What an optimal P, Q and G certificate looks like

Example 1: dimethylphosphine with its C1–P and P–C3 bonds stretched to 4.10 Å, in 6-31G

Dimethylphosphine (C₂H₇P, SMILES CPC, with its heavy atoms numbered from the left), with its C1–P and P–C3 bonds stretched from 1.85 to 4.10 Å. Its nuclei are fixed at these points, in Å:
C1 −0.089 −1.223 −3.103
P 0.189 1.442 0
C3 −0.089 −1.223 3.103
H4 −0.908 −1.924 −2.956
H5 −0.24 −0.673 −4.03
H6 0.848 −1.773 −3.18
H7 −1.172 1.782 0
H8 −0.24 −0.673 4.03
H9 −0.908 −1.924 2.956
H10 0.848 −1.773 3.18
We keep 20 electrons in 38 localized RHF/6-31G orbitals, and freeze 14 core electrons. Filled in Hartree–Fock: 1 = σ(C1–P), 2 = σ(C1–H4), 3 = σ(C1–H5), 4 = σ(C1–H6), 5 = s(P), 6 = σ(P–C3), 7 = σ(P–H7), 8 = σ(C3–H8), 9 = σ(C3–H9), 10 = σ(C3–H10). Empty: 11 = σ*(C1–P), 12 = σ*(C1–H4), 13 = σ*(C1–H5), 14 = σ*(C1–H6), 15 = σ*(P–C3), 16 = σ*(P–H7), 17 = σ*(C3–H8), 18 = σ*(C3–H9), 19 = σ*(C3–H10). Outer (empty, and beyond the valence shells): 20–23 = s, px, py, pz on C1; 24–27 = s, px, py, pz on P; 28–31 = s, px, py, pz on C3; 32 = s on H4; 33 = s on H5; 34 = s on H6; 35 = s on H7; 36 = s on H8; 37 = s on H9; 38 = s on H10.

H is the Hamiltonian in these orbitals, defined by its integrals rounded to doubles, and E₀ is its lowest singlet energy, in this finite basis and not the continuum. Energies are in millihartree, measured from the Hartree–Fock energy, rounded to −420.02829 hartree. Hartree–Fock means the solution that our iterations reach, which need not be the lowest. Bounds are proved, rounding errors included, and other numbers are only computed. The bounds are rounded outwards, and the windows between them come from the printed numbers. A solve can stop short of its optimum, usually by under 0.1 millihartree, so two solves of the same program can differ slightly.

A lower bound L comes from a semidefinite program that writes H − L as a sum of squares, plus terms that vanish at this electron number and spin. The P, Q and G conditions supply the squares O†O in which O is a sum of terms a_p a_q (P), of terms a†_p a†_q (Q), or of terms a†_p a_q and a constant (G).

An upper bound comes from a trial state, for which we try two or more choices of orbitals and starting point, suggested by a rough solve of a larger program that also has squares of cubic operators, and keep the most promising. Apart from the bound, we compute the state's second-order perturbation correction, from a random sample of its terms if there are too many to sum.

A selected-CI trial state of about 1 million determinants in atom-centred orbitals gives E₀ ≤ −508.4, and second-order perturbation theory would lower its energy by 7.0. P, Q and G give E₀ ≥ −590.7, so the window between the bounds is 82.3 wide.

Each condition splits into blocks by the spin of O. Singlet P has the terms b(p,q) = (a_p↑ a_q↓ + a_q↑ a_p↓)/√2 and b(p,p) = a_p↑ a_p↓, and singlet Q has their adjoints. Singlet G has e(p,q) = (a†_p↑ a_q↑ + a†_p↓ a_q↓)/√2. For a triplet block we show one spin component, which carries the weight of all three. Every term of G has its Hartree–Fock mean subtracted. A block's weight is the sum of its squared coefficients, its rank counts its orthogonal squares that weigh over 1 millihartree, and its slack is the mean of its squares in the trial state. The slacks add up to the window, apart from rounding. A spin multiplet of squares counts once in the rank, and in full in the weight.
block | rank | weight | slack
singlet P | 320 | 20000 | 11.89
triplet P | 283 | 34000 | 8.37
singlet Q | 16 | 1900 | 6.08
triplet Q | 0 | under 1 | 0.00
singlet G | 172 | 34000 | 38.03
triplet G | 115 | 19000 | 17.75

Let Z be a block's Gram matrix, so that its squares sum to Σ Z_AB A†B over its terms A and B. A term's weight is Z_AA. Completing the square on A splits off Z_AA O†O, with O = Σ_B (Z_AB/Z_AA) B. The bound is tight only if O nearly annihilates the ground state. If Hartree–Fock dominates that state, O is built mostly of terms that annihilate Hartree–Fock, and uses the other terms X to cancel what correlation leaves. If X is nearly orthogonal to the rest of those, its best coefficient is about −Σ_B c_B ⟨X†B⟩/⟨X†X⟩, where the c_B are the coefficients of the terms that annihilate Hartree–Fock. Below, means are in the trial state, in thousandths.

Singlet P. Here are some of its heaviest terms.
term | orbitals | weight
b(35,7) | outer s(H7) and σ(P–H7) | 420
b(35,35) | outer s(H7) | 360
b(33,33) | outer s(H5) | 290
b(37,37) | outer s(H9) | 290
b(35,16) | outer s(H7) and σ*(P–H7) | 250
b(32,12) | outer s(H4) and σ*(C1–H4) | 230
b(16,16) | σ*(P–H7) | 170
b(31,28) | outer pz(C3) and outer s(C3) | 160

Complete the square on b(35,7). The largest term of O that doesn't annihilate Hartree–Fock is X = b(7,7), for σ(P–H7), with ⟨X†X⟩ = 980. The largest that do are these.
term B | orbitals | coefficient | ⟨B†B⟩ | ⟨X†B⟩
b(35,7) | outer s(H7) and σ(P–H7) | 1.00 | 0.41 | −3
b(16,7) | σ*(P–H7) and σ(P–H7) | 0.57 | 4.6 | −7
b(35,16) | outer s(H7) and σ*(P–H7) | −0.36 | 0.34 | −12
b(35,35) | outer s(H7) | −0.32 | 0.67 | −25
b(16,16) | σ*(P–H7) | −0.12 | 13.0 | −99
b(25,7) | outer px(P) and σ(P–H7) | 0.12 | 2.9 | −8
b(25,5) | outer px(P) and s(P) | −0.12 | 1.8 | 0
b(25,16) | outer px(P) and σ*(P–H7) | −0.09 | 0.15 | −6
These suggest −(−1.00·3 − 0.57·7 + 0.36·12 + 0.32·25 + 0.12·99 − 0.12·8 + 0.09·6)/980 = −0.017 for the coefficient of X, and the certificate has −0.017.
With only the terms that annihilate Hartree–Fock, ⟨O†O⟩ would be 0.70. With all its terms it is 0.43.

Complete the square on b(16,16). The largest term of O that doesn't annihilate Hartree–Fock is X = b(7,7), for σ(P–H7), with ⟨X†X⟩ = 980. The largest that do are these.
term B | orbitals | coefficient | ⟨B†B⟩ | ⟨X†B⟩
b(16,16) | σ*(P–H7) | 1.00 | 13.0 | −99
b(35,35) | outer s(H7) | 0.75 | 0.67 | −25
b(35,16) | outer s(H7) and σ*(P–H7) | 0.75 | 0.34 | −12
b(16,7) | σ*(P–H7) and σ(P–H7) | −0.35 | 4.6 | −7
b(35,7) | outer s(H7) and σ(P–H7) | −0.30 | 0.41 | −3
b(25,25) | outer px(P) | 0.23 | 0.46 | −12
b(24,16) | outer s(P) and σ*(P–H7) | 0.23 | 0.62 | −3
b(25,5) | outer px(P) and s(P) | 0.16 | 1.8 | 0
These suggest −(−1.00·99 − 0.75·25 − 0.75·12 + 0.35·7 + 0.30·3 − 0.23·12 − 0.23·3)/980 = 0.129 for the coefficient of X, and the certificate has 0.151.
With only the terms that annihilate Hartree–Fock, ⟨O†O⟩ would be 21.1. With all its terms it is 1.5.

Triplet P. Here are some of its heaviest terms.
term | orbitals | weight
a36↑ a8↑ | outer s(H8) and σ(C3–H8) | 1200
a35↑ a7↑ | outer s(H7) and σ(P–H7) | 970
a12↑ a2↑ | σ*(C1–H4) and σ(C1–H4) | 570
a27↑ a5↑ | outer pz(P) and s(P) | 360
a26↑ a5↑ | outer py(P) and s(P) | 350
a21↑ a4↑ | outer px(C1) and σ(C1–H6) | 340
a28↑ a9↑ | outer s(C3) and σ(C3–H9) | 310
a28↑ a10↑ | outer s(C3) and σ(C3–H10) | 310

Complete the square on a36↑ a8↑. Its largest terms are these.
term B | orbitals | coefficient | ⟨B†B⟩
a36↑ a8↑ | outer s(H8) and σ(C3–H8) | 1.00 | 0.11
a17↑ a8↑ | σ*(C3–H8) and σ(C3–H8) | 0.42 | 3.2
a36↑ a6↑ | outer s(H8) and σ(P–C3) | −0.11 | 0.68
a36↑ a9↑ | outer s(H8) and σ(C3–H9) | −0.11 | 1.2
a36↑ a10↑ | outer s(H8) and σ(C3–H10) | −0.10 | 1.2
a36↑ a15↑ | outer s(H8) and σ*(P–C3) | 0.09 | 0.52
With only the terms that annihilate Hartree–Fock, ⟨O†O⟩ would be 0.17. With all its terms it is 0.16.

Complete the square on a35↑ a7↑. Its largest terms are these.
term B | orbitals | coefficient | ⟨B†B⟩
a35↑ a7↑ | outer s(H7) and σ(P–H7) | 1.00 | 0.15
a16↑ a7↑ | σ*(P–H7) and σ(P–H7) | 0.30 | 4.1
a35↑ a16↑ | outer s(H7) and σ*(P–H7) | −0.24 | 0.020
a35↑ a5↑ | outer s(H7) and s(P) | −0.14 | 1.0
a35↑ a25↑ | outer s(H7) and outer px(P) | 0.08 | 0.0027
a25↑ a16↑ | outer px(P) and σ*(P–H7) | −0.04 | 0.13
a25↑ a5↑ | outer px(P) and s(P) | 0.04 | 1.4
With only the terms that annihilate Hartree–Fock, ⟨O†O⟩ would be 0.11. With all its terms it is 0.10.

Singlet Q. Here are some of its heaviest terms.
term | orbitals | weight
b(5,5)† | s(P) | 260
b(2,2)† | σ(C1–H4) | 190
b(8,8)† | σ(C3–H8) | 190
b(4,4)† | σ(C1–H6) | 190
b(7,7)† | σ(P–H7) | 67
b(6,5)† | σ(P–C3) and s(P) | 29
b(11,5)† | σ*(C1–P) and s(P) | 28
b(7,5)† | σ(P–H7) and s(P) | 22

Complete the square on b(5,5)†. The largest term of O that doesn't annihilate Hartree–Fock is X = b(11,11)†, for σ*(C1–P), with ⟨X†X⟩ = 470. The largest that do are these.
term B | orbitals | coefficient | ⟨B†B⟩ | ⟨X†B⟩
b(5,5)† | s(P) | 1.00 | 4.7 | −5
b(7,7)† | σ(P–H7) | 0.38 | 11.5 | −1
b(7,5)† | σ(P–H7) and s(P) | 0.27 | 2.7 | −1
b(11,1)† | σ*(C1–P) and σ(C1–P) | −0.19 | 21.9 | −45
b(15,6)† | σ*(P–C3) and σ(P–C3) | 0.19 | 21.9 | 0
b(6,6)† | σ(P–C3) | 0.14 | 311.8 | 0
These suggest −(−1.00·5 − 0.38·1 − 0.27·1 + 0.19·45)/470 = −0.006 for the coefficient of X, and the certificate has 0.124.
With only the terms that annihilate Hartree–Fock, ⟨O†O⟩ would be 21.8. With all its terms it is 4.4.

Singlet G. Here are some of its heaviest terms.
term | orbitals | weight
e(8,36) | outer s(H8) → σ(C3–H8) | 650
e(2,12) | σ*(C1–H4) → σ(C1–H4) | 530
e(8,8) | σ(C3–H8) | 460
e(9,9) | σ(C3–H9) | 460
e(7,7) | σ(P–H7) | 390
e(17,17) | σ*(C3–H8) | 370
e(7,35) | outer s(H7) → σ(P–H7) | 370
e(18,18) | σ*(C3–H9) | 370

Complete the square on e(8,36). The largest term of O that doesn't annihilate Hartree–Fock is X = e(36,8), for σ(C3–H8) → outer s(H8), with ⟨X†X⟩ = 986. The largest that do are these.
term B | orbitals | coefficient | ⟨B†B⟩ | ⟨X†B⟩
e(8,36) | outer s(H8) → σ(C3–H8) | 1.00 | 1.5 | −26
e(8,17) | σ*(C3–H8) → σ(C3–H8) | 0.29 | 11.1 | −5
e(8,8) | σ(C3–H8) | −0.20 | 23.0 | −6
e(17,17) | σ*(C3–H8) | −0.19 | 20.2 | 0
e(36,36) | outer s(H8) | −0.13 | 2.1 | 6
These suggest −(−1.00·26 − 0.29·5 + 0.20·6 − 0.13·6)/986 = 0.027 for the coefficient of X, and the certificate has 0.038.
With only the terms that annihilate Hartree–Fock, ⟨O†O⟩ would be 2.9. With all its terms it is 0.49.

Complete the square on e(2,12). The largest term of O that doesn't annihilate Hartree–Fock is X = e(12,2), for σ(C1–H4) → σ*(C1–H4), with ⟨X†X⟩ = 984. The largest that do are these.
term B | orbitals | coefficient | ⟨B†B⟩ | ⟨X†B⟩
e(2,12) | σ*(C1–H4) → σ(C1–H4) | 1.00 | 11.0 | −82
e(2,32) | outer s(H4) → σ(C1–H4) | 0.35 | 1.5 | −5
e(2,20) | outer s(C1) → σ(C1–H4) | −0.32 | 0.39 | 3
e(2,21) | outer px(C1) → σ(C1–H4) | 0.30 | 1.2 | −5
e(32,32) | outer s(H4) | −0.22 | 2.1 | 0
These suggest −(−1.00·82 − 0.35·5 − 0.32·3 − 0.30·5)/984 = 0.088 for the coefficient of X, and the certificate has 0.135.
With only the terms that annihilate Hartree–Fock, ⟨O†O⟩ would be 33.8. With all its terms it is 2.4.

Triplet G. Here are some of its heaviest terms.
term | orbitals | weight
a†7↓ a35↑ | outer s(H7) → σ(P–H7) | 980
a†4↓ a34↑ | outer s(H6) → σ(C1–H6) | 660
a†3↓ a33↑ | outer s(H5) → σ(C1–H5) | 660
a†7↓ a16↑ | σ*(P–H7) → σ(P–H7) | 460
a†4↓ a14↑ | σ*(C1–H6) → σ(C1–H6) | 380
a†9↓ a18↑ | σ*(C3–H9) → σ(C3–H9) | 380
a†5↓ a27↑ | outer pz(P) → s(P) | 220
a†5↓ a26↑ | outer py(P) → s(P) | 220

Complete the square on a†7↓ a35↑. The largest term of O that doesn't annihilate Hartree–Fock is X = a†16↓ a7↑, for σ(P–H7) → σ*(P–H7), with ⟨X†X⟩ = 980. The largest that do are these.
term B | orbitals | coefficient | ⟨B†B⟩ | ⟨X†B⟩
a†7↓ a35↑ | outer s(H7) → σ(P–H7) | 1.00 | 0.88 | 8
a†7↓ a16↑ | σ*(P–H7) → σ(P–H7) | 0.31 | 12.2 | 99
a†35↓ a35↑ | outer s(H7) | −0.09 | 0.49 | 0
a†25↓ a35↑ | outer s(H7) → outer px(P) | 0.08 | 1.1 | 0
a†7↓ a24↑ | outer s(P) → σ(P–H7) | −0.07 | 0.47 | 2
These suggest −(1.00·8 + 0.31·99 − 0.07·2)/980 = −0.039 for the coefficient of X, and the certificate has −0.044.
With only the terms that annihilate Hartree–Fock, ⟨O†O⟩ would be 2.5. With all its terms it is 0.14.

Complete the square on a†9↓ a18↑. The largest term of O that doesn't annihilate Hartree–Fock is X = a†18↓ a9↑, for σ(C3–H9) → σ*(C3–H9), with ⟨X†X⟩ = 981. The largest that do are these.
term B | orbitals | coefficient | ⟨B†B⟩ | ⟨X†B⟩
a†9↓ a18↑ | σ*(C3–H9) → σ(C3–H9) | 1.00 | 8.1 | 82
a†9↓ a37↑ | outer s(H9) → σ(C3–H9) | 0.69 | 0.93 | 5
a†10↓ a19↑ | σ*(C3–H10) → σ(C3–H10) | 0.21 | 8.2 | 11
a†8↓ a17↑ | σ*(C3–H8) → σ(C3–H8) | 0.21 | 8.2 | 11
a†37↓ a37↑ | outer s(H9) | −0.14 | 0.55 | 0
a†9↓ a28↑ | outer s(C3) → σ(C3–H9) | 0.11 | 0.24 | −3
These suggest −(1.00·82 + 0.69·5 + 0.21·11 + 0.21·11 − 0.11·3)/981 = −0.091 for the coefficient of X, and the certificate has −0.113.
With only the terms that annihilate Hartree–Fock, ⟨O†O⟩ would be 12.0. With all its terms it is 1.7.

Example 2: [CH₂=CHCH₂···H···H]⁻ with H1 1.79 Å from C2 and 0.82 Å from H10 (singlet), in 6-31G

The definitions and methods carry over from above, with every symbol now referring to this example.

The reacting complex [CH₂=CHCH₂···H···H]⁻, with H1 1.79 Å from C2 and 0.82 Å from H10, in a straight line. Its nuclei are fixed at these points, in Å:
H1 0.678 0.614 2.271
C2 −0.136 −0.404 1.045
C3 −0.278 0.347 −0.236
C4 0.229 −0.038 −1.391
H5 −1.118 −0.668 1.437
H6 0.442 −1.314 0.902
H7 −0.844 1.268 −0.171
H8 0.797 −0.949 −1.484
H9 0.102 0.537 −2.293
H10 1.051 1.08 2.833
We keep 20 electrons in 38 localized RHF/6-31G orbitals, and freeze 6 core electrons. Filled in Hartree–Fock: 1 = σ(H1–H10), 2 = sp(C2), 3 = σ(C2–C3), 4 = σ(C2–H5), 5 = σ(C2–H6), 6 = σ(C3–C4), 7 = π(C3–C4), 8 = σ(C3–H7), 9 = σ(C4–H8), 10 = σ(C4–H9). Empty: 11 = σ*(H1–H10), 12 = σ*(C2–C3), 13 = σ*(C2–H5), 14 = σ*(C2–H6), 15 = σ*(C3–C4), 16 = π*(C3–C4), 17 = σ*(C3–H7), 18 = σ*(C4–H8), 19 = σ*(C4–H9). Outer (empty, and beyond the valence shells): 20 = s on H1; 21–24 = s, px, py, pz on C2; 25–28 = s, px, py, pz on C3; 29–32 = s, px, py, pz on C4; 33 = s on H5; 34 = s on H6; 35 = s on H7; 36 = s on H8; 37 = s on H9; 38 = s on H10.

Energies are in millihartree, measured from the Hartree–Fock energy, rounded to −117.46195 hartree.

A selected-CI trial state of about 1.7 million determinants in localized orbitals gives E₀ ≤ −331.0, and second-order perturbation theory would lower its energy by 8.0. P, Q and G give E₀ ≥ −461.7, so the window between the bounds is 130.7 wide.

block | rank | weight | slack
singlet P | 384 | 21000 | 13.65
triplet P | 291 | 35000 | 11.26
singlet Q | 29 | 2400 | 8.44
triplet Q | 3 | 170 | 0.93
singlet G | 281 | 40000 | 73.06
triplet G | 156 | 20000 | 23.28

Singlet P. Here are some of its heaviest terms.
term | orbitals | weight
b(20,20) | outer s(H1) | 400
b(38,38) | outer s(H10) | 370
b(20,11) | outer s(H1) and σ*(H1–H10) | 360
b(38,1) | outer s(H10) and σ(H1–H10) | 280
b(33,33) | outer s(H5) | 270
b(37,37) | outer s(H9) | 260
b(11,11) | σ*(H1–H10) | 260
b(36,36) | outer s(H8) | 260

Complete the square on b(20,20). The largest term of O that doesn't annihilate Hartree–Fock is X = b(1,1), for σ(H1–H10), with ⟨X†X⟩ = 985. The largest that do are these.
term B | orbitals | coefficient | ⟨B†B⟩ | ⟨X†B⟩
b(20,20) | outer s(H1) | 1.00 | 0.35 | −17
b(20,11) | outer s(H1) and σ*(H1–H10) | −0.65 | 0.89 | 2
b(11,11) | σ*(H1–H10) | 0.37 | 10.4 | −90
b(20,1) | outer s(H1) and σ(H1–H10) | −0.24 | 1.0 | −5
b(11,1) | σ*(H1–H10) and σ(H1–H10) | 0.23 | 6.2 | 10
b(38,1) | outer s(H10) and σ(H1–H10) | 0.10 | 0.86 | −5
These suggest −(−1.00·17 − 0.65·2 − 0.37·90 + 0.24·5 + 0.23·10 − 0.10·5)/985 = 0.049 for the coefficient of X, and the certificate has 0.060.
With only the terms that annihilate Hartree–Fock, ⟨O†O⟩ would be 3.2. With all its terms it is 0.19.

Complete the square on b(38,38). The largest term of O that doesn't annihilate Hartree–Fock is X = b(1,1), for σ(H1–H10), with ⟨X†X⟩ = 985. The largest that do are these.
term B | orbitals | coefficient | ⟨B†B⟩ | ⟨X†B⟩
b(38,38) | outer s(H10) | 1.00 | 1.9 | −42
b(38,11) | outer s(H10) and σ*(H1–H10) | 0.41 | 0.23 | 1
b(38,1) | outer s(H10) and σ(H1–H10) | −0.36 | 0.86 | −5
b(11,1) | σ*(H1–H10) and σ(H1–H10) | −0.31 | 6.2 | 10
b(11,11) | σ*(H1–H10) | 0.27 | 10.4 | −90
b(20,1) | outer s(H1) and σ(H1–H10) | 0.11 | 1.0 | −5
These suggest −(−1.00·42 + 0.41·1 + 0.36·5 − 0.31·10 − 0.27·90 − 0.11·5)/985 = 0.069 for the coefficient of X, and the certificate has 0.078.
With only the terms that annihilate Hartree–Fock, ⟨O†O⟩ would be 5.1. With all its terms it is 0.17.

Triplet P. Here are some of its heaviest terms.
term | orbitals | weight
a38↑ a1↑ | outer s(H10) and σ(H1–H10) | 1100
a34↑ a5↑ | outer s(H6) and σ(C2–H6) | 1000
a33↑ a4↑ | outer s(H5) and σ(C2–H5) | 1000
a37↑ a10↑ | outer s(H9) and σ(C4–H9) | 920
a35↑ a8↑ | outer s(H7) and σ(C3–H7) | 900
a36↑ a9↑ | outer s(H8) and σ(C4–H8) | 890
a20↑ a1↑ | outer s(H1) and σ(H1–H10) | 720
a21↑ a2↑ | outer s(C2) and sp(C2) | 670

Complete the square on a38↑ a1↑. Its largest terms are these.
term B | orbitals | coefficient | ⟨B†B⟩
a38↑ a1↑ | outer s(H10) and σ(H1–H10) | 1.00 | 0.33
a11↑ a1↑ | σ*(H1–H10) and σ(H1–H10) | 0.40 | 5.3
a38↑ a2↑ | outer s(H10) and sp(C2) | −0.20 | 2.3
a38↑ a11↑ | outer s(H10) and σ*(H1–H10) | −0.15 | 0.11
a21↑ a1↑ | outer s(C2) and σ(H1–H10) | −0.10 | 1.2
a24↑ a1↑ | outer pz(C2) and σ(H1–H10) | −0.09 | 3.0
With only the terms that annihilate Hartree–Fock, ⟨O†O⟩ would be 0.04. With all its terms it is 0.04.

Complete the square on a20↑ a1↑. Its largest terms are these.
term B | orbitals | coefficient | ⟨B†B⟩
a20↑ a1↑ | outer s(H1) and σ(H1–H10) | 1.00 | 0.65
a11↑ a1↑ | σ*(H1–H10) and σ(H1–H10) | −0.27 | 5.3
a20↑ a11↑ | outer s(H1) and σ*(H1–H10) | 0.27 | 0.043
a20↑ a2↑ | outer s(H1) and sp(C2) | 0.25 | 0.86
a11↑ a2↑ | σ*(H1–H10) and sp(C2) | −0.18 | 9.6
a38↑ a11↑ | outer s(H10) and σ*(H1–H10) | −0.13 | 0.11
a21↑ a1↑ | outer s(C2) and σ(H1–H10) | −0.12 | 1.2
With only the terms that annihilate Hartree–Fock, ⟨O†O⟩ would be 0.16. With all its terms it is 0.17.

Singlet Q. Here are some of its heaviest terms.
term | orbitals | weight
b(1,1)† | σ(H1–H10) | 280
b(10,10)† | σ(C4–H9) | 250
b(9,9)† | σ(C4–H8) | 250
b(8,8)† | σ(C3–H7) | 250
b(6,6)† | σ(C3–C4) | 220
b(4,4)† | σ(C2–H5) | 210
b(3,3)† | σ(C2–C3) | 150
b(2,2)† | sp(C2) | 97

Complete the square on b(1,1)†. The largest term of O that doesn't annihilate Hartree–Fock is X = b(11,11)†, for σ*(H1–H10), with ⟨X†X⟩ = 981. The largest that do are these.
term B | orbitals | coefficient | ⟨B†B⟩ | ⟨X†B⟩
b(1,1)† | σ(H1–H10) | 1.00 | 11.6 | −90
b(11,2)† | σ*(H1–H10) and sp(C2) | 0.10 | 21.2 | −9
b(16,1)† | π*(C3–C4) and σ(H1–H10) | 0.06 | 12.7 | 1
b(11,1)† | σ*(H1–H10) and σ(H1–H10) | −0.05 | 4.6 | −9
b(2,1)† | sp(C2) and σ(H1–H10) | 0.04 | 1.3 | 8
b(2,2)† | sp(C2) | 0.04 | 10.0 | −41
These suggest −(−1.00·90 − 0.10·9 + 0.06·1 + 0.05·9 + 0.04·8 − 0.04·41)/981 = 0.093 for the coefficient of X, and the certificate has 0.115.
With only the terms that annihilate Hartree–Fock, ⟨O†O⟩ would be 11.9. With all its terms it is 1.2.

Triplet Q. Here are some of its heaviest terms.
term | orbitals | weight
a†16↑ a†7↑ | π*(C3–C4) and π(C3–C4) | 55
a†12↑ a†3↑ | σ*(C2–C3) and σ(C2–C3) | 24
a†15↑ a†6↑ | σ*(C3–C4) and σ(C3–C4) | 11
a†16↑ a†3↑ | π*(C3–C4) and σ(C2–C3) | 11

Complete the square on a†16↑ a†7↑. The largest term of O that doesn't annihilate Hartree–Fock is X = a†30↑ a†16↑, for outer px(C4) and π*(C3–C4), with ⟨X†X⟩ = 957. The largest that do are these.
term B | orbitals | coefficient | ⟨B†B⟩ | ⟨X†B⟩
a†16↑ a†7↑ | π*(C3–C4) and π(C3–C4) | 1.00 | 8.8 | −13
a†12↑ a†3↑ | σ*(C2–C3) and σ(C2–C3) | −0.65 | 5.5 | 0
a†15↑ a†6↑ | σ*(C3–C4) and σ(C3–C4) | 0.45 | 4.5 | 0
a†17↑ a†8↑ | σ*(C3–H7) and σ(C3–H7) | 0.41 | 5.0 | 0
a†16↑ a†2↑ | π*(C3–C4) and sp(C2) | 0.36 | 13.8 | −1
a†18↑ a†9↑ | σ*(C4–H8) and σ(C4–H8) | −0.27 | 4.8 | 0
a†19↑ a†10↑ | σ*(C4–H9) and σ(C4–H9) | −0.24 | 4.8 | 0
a†16↑ a†4↑ | π*(C3–C4) and σ(C2–H5) | −0.14 | 13.2 | −1
These suggest −(−1.00·13 − 0.36·1 + 0.14·1)/957 = 0.014 for the coefficient of X, and the certificate has 0.011.
With only the terms that annihilate Hartree–Fock, ⟨O†O⟩ would be 11.9. With all its terms it is 11.8.

Singlet G. Here are some of its heaviest terms.
term | orbitals | weight
e(6,15) | σ*(C3–C4) → σ(C3–C4) | 720
e(5,34) | outer s(H6) → σ(C2–H6) | 620
e(3,12) | σ*(C2–C3) → σ(C2–C3) | 610
e(4,33) | outer s(H5) → σ(C2–H5) | 600
e(1,38) | outer s(H10) → σ(H1–H10) | 580
e(10,37) | outer s(H9) → σ(C4–H9) | 560
e(8,35) | outer s(H7) → σ(C3–H7) | 560
e(9,36) | outer s(H8) → σ(C4–H8) | 550

Complete the square on e(6,15). The largest term of O that doesn't annihilate Hartree–Fock is X = e(16,7), for π(C3–C4) → π*(C3–C4), with ⟨X†X⟩ = 957. The largest that do are these.
term B | orbitals | coefficient | ⟨B†B⟩ | ⟨X†B⟩
e(6,15) | σ*(C3–C4) → σ(C3–C4) | 1.00 | 11.0 | −70
e(7,16) | π*(C3–C4) → π(C3–C4) | 0.31 | 32.2 | −131
e(19,19) | σ*(C4–H9) | −0.23 | 17.8 | 1
e(18,18) | σ*(C4–H8) | −0.22 | 17.6 | 1
e(10,10) | σ(C4–H9) | −0.22 | 22.6 | −1
e(9,9) | σ(C4–H8) | −0.21 | 22.6 | −1
e(6,32) | outer pz(C4) → σ(C3–C4) | 0.20 | 1.0 | 1
These suggest −(−1.00·70 − 0.31·131 − 0.23·1 − 0.22·1 + 0.22·1 + 0.21·1 + 0.20·1)/957 = 0.115 for the coefficient of X, and the certificate has 0.164.
With only the terms that annihilate Hartree–Fock, ⟨O†O⟩ would be 45.3. With all its terms it is 3.8.

Complete the square on e(1,38). The largest term of O that doesn't annihilate Hartree–Fock is X = e(38,1), for σ(H1–H10) → outer s(H10), with ⟨X†X⟩ = 987. The largest that do are these.
term B | orbitals | coefficient | ⟨B†B⟩ | ⟨X†B⟩
e(1,38) | outer s(H10) → σ(H1–H10) | 1.00 | 2.7 | −42
e(1,20) | outer s(H1) → σ(H1–H10) | 0.37 | 1.0 | −14
e(1,1) | σ(H1–H10) | −0.24 | 24.8 | 3
e(11,11) | σ*(H1–H10) | −0.22 | 25.2 | 0
e(38,38) | outer s(H10) | −0.15 | 4.7 | −3
e(1,11) | σ*(H1–H10) → σ(H1–H10) | 0.14 | 10.0 | 1
e(2,11) | σ*(H1–H10) → sp(C2) | −0.14 | 6.9 | 16
e(20,20) | outer s(H1) | −0.13 | 1.8 | 0
These suggest −(−1.00·42 − 0.37·14 − 0.24·3 + 0.15·3 + 0.14·1 − 0.14·16)/987 = 0.050 for the coefficient of X, and the certificate has 0.056.
With only the terms that annihilate Hartree–Fock, ⟨O†O⟩ would be 4.5. With all its terms it is 0.31.

Triplet G. Here are some of its heaviest terms.
term | orbitals | weight
a†1↓ a38↑ | outer s(H10) → σ(H1–H10) | 580
a†5↓ a34↑ | outer s(H6) → σ(C2–H6) | 570
a†9↓ a36↑ | outer s(H8) → σ(C4–H8) | 550
a†4↓ a33↑ | outer s(H5) → σ(C2–H5) | 540
a†8↓ a35↑ | outer s(H7) → σ(C3–H7) | 540
a†10↓ a37↑ | outer s(H9) → σ(C4–H9) | 520
a†1↓ a20↑ | outer s(H1) → σ(H1–H10) | 310
a†9↓ a18↑ | σ*(C4–H8) → σ(C4–H8) | 300

Complete the square on a†1↓ a38↑. The largest term of O that doesn't annihilate Hartree–Fock is X = a†11↓ a1↑, for σ(H1–H10) → σ*(H1–H10), with ⟨X†X⟩ = 981. The largest that do are these.
term B | orbitals | coefficient | ⟨B†B⟩ | ⟨X†B⟩
a†1↓ a38↑ | outer s(H10) → σ(H1–H10) | 1.00 | 2.1 | −1
a†1↓ a11↑ | σ*(H1–H10) → σ(H1–H10) | 0.51 | 9.1 | 90
a†1↓ a20↑ | outer s(H1) → σ(H1–H10) | −0.27 | 0.63 | −1
a†38↓ a38↑ | outer s(H10) | −0.13 | 0.78 | 0
a†1↓ a24↑ | outer pz(C2) → σ(H1–H10) | −0.12 | 0.10 | −7
a†38↓ a20↑ | outer s(H1) → outer s(H10) | 0.11 | 1.2 | 0
a†1↓ a1↑ | σ(H1–H10) | 0.10 | 1.7 | −7
a†1↓ a23↑ | outer py(C2) → σ(H1–H10) | −0.10 | 0.069 | −6
These suggest −(−1.00·1 + 0.51·90 + 0.27·1 + 0.12·7 − 0.10·7 + 0.10·6)/981 = −0.047 for the coefficient of X, and the certificate has −0.050.
With only the terms that annihilate Hartree–Fock, ⟨O†O⟩ would be 4.2. With all its terms it is 0.14.

Complete the square on a†9↓ a36↑. The largest term of O that doesn't annihilate Hartree–Fock is X = a†18↓ a9↑, for σ(C4–H8) → σ*(C4–H8), with ⟨X†X⟩ = 983. The largest that do are these.
term B | orbitals | coefficient | ⟨B†B⟩ | ⟨X†B⟩
a†9↓ a36↑ | outer s(H8) → σ(C4–H8) | 1.00 | 1.1 | 3
a†9↓ a18↑ | σ*(C4–H8) → σ(C4–H8) | 0.50 | 7.2 | 79
a†9↓ a27↑ | outer py(C3) → σ(C4–H8) | 0.21 | 0.049 | 2
a†9↓ a31↑ | outer py(C4) → σ(C4–H8) | −0.18 | 0.37 | 4
a†9↓ a26↑ | outer px(C3) → σ(C4–H8) | −0.10 | 0.064 | 0
These suggest −(1.00·3 + 0.50·79 + 0.21·2 − 0.18·4)/983 = −0.043 for the coefficient of X, and the certificate has −0.051.
With only the terms that annihilate Hartree–Fock, ⟨O†O⟩ would be 3.2. With all its terms it is 0.33.